Four particles with a Gaussian well in one dimension: the lowest level of each permutation symmetry

Four particles of equal mass move in the one-dimensional continuum at zero total momentum, with H = Σpᵢ²/2m + Σv(rᵢⱼ) over 6 pairs and v(r) = −8 exp(−r²). Units are ħ = m = 1. Functions of their positions are sorted by Young diagrams, from the symmetric [4] to the antisymmetric [1,1,1,1]. Bound the bottom E of the spectrum for each diagram. Which orderings follow?

Bounds and ranges are rounded outwards (lower ends down, upper ends up). Gaps come from the printed numbers.

Pairs. At zero total momentum H is the sum over pairs of ap² + v with a = 2/4 (Hall–Post), so an even pair is above that operator's lowest even level, and an odd pair above its lowest odd one (0 if there is none). These are at least −6.189 and −2.996. On average, even pairs outnumber odd ones by the diagram's content, Σ(column − row).
Stars. H is also half the sum, over each choice of a central particle, of the others moving independently around it in ap² + v with a = 1/3 (Lévy-Leblond). They must fill its levels as if each column of the diagram were one kind of fermion. Let Fₙ be the sum of the lowest n, and F′ₙ the same for particles that must vanish at the centre, which see each odd level twice. A column of length n then contributes [(4 − n)Fₙ + nF′ₙ₋₁]/2. The lowest states are at or above −6.493, −3.757, −1.627 and −0.262.
diagram | content | even, odd pairs | pairs: E ≥ | star sum | stars: E ≥
[4] | 6 | 6, 0 | −37.14 | 6 F₁ | −38.96
[3,1] | 2 | 4, 2 | −30.75 | F₂ + F′₁ + 3 F₁ | −33.49
[2,2] | 0 | 3, 3 | −27.56 | 2 F₂ + 2 F′₁ | −28.02
[2,1,1] | −2 | 2, 4 | −24.37 | 0.5 F₃ + 1.5 F′₂ + 1.5 F₁ | −26.95
[1,1,1,1] | −6 | 0, 6 | −17.98 | 2 F′₃ | −15.56
Stars beat pairs for [1,1,1,1].

Upper bounds come from one determinant for each column, a product that has exactly that symmetry because the columns fill nested sets of oscillator orbitals, the lowest being exp(−r²/2s). With Q quanta, their internal kinetic energy is (Q + 1.5)/2s, and their potential energy is a sum of Talmi integrals Iₖ, the means of v in the densities r²ᵏ exp(−r²/2s). As v is concave in r², any tangent α + λr² lies above it, and that solvable problem bounds E from the same side (envelope theory). The gap to the best lower bound is relative to the size of the lower bound.
diagram | Q | ⟨V⟩ | s | E ≤ | envelope: E ≤ | gap
[4] | 0 | 6I₀ | 0.153 | −37.10 | −36.38 | 0.11%
[3,1] | 1 | 4I₀ + 2I₁ | 0.169 | −30.60 | −29.08 | 0.49%
[2,2] | 2 | (11/4)I₀ + (5/2)I₁ + (3/4)I₂ | 0.185 | −24.53 | −22.15 | 11%
[2,1,1] | 3 | (15/8)I₀ + (33/8)I₁ − (15/8)I₂ + (15/8)I₃ | 0.215 | −19.53 | −15.63 | 20%
[1,1,1,1] | 6 | (475/64)I₁ − (159/16)I₂ + (465/32)I₃ − (175/16)I₄ + (315/64)I₅ | 0.342 | −7.21 | – | 54%

What follows. The bounds order 10 of the 10 pairs of diagrams, through chains of these steps: [4] is below [3,1]; [3,1] is below [2,2]; [2,2] is below [2,1,1]; [2,1,1] is below [1,1,1,1]. The step from [4] to [3,1] costs between 6.35 and 6.54.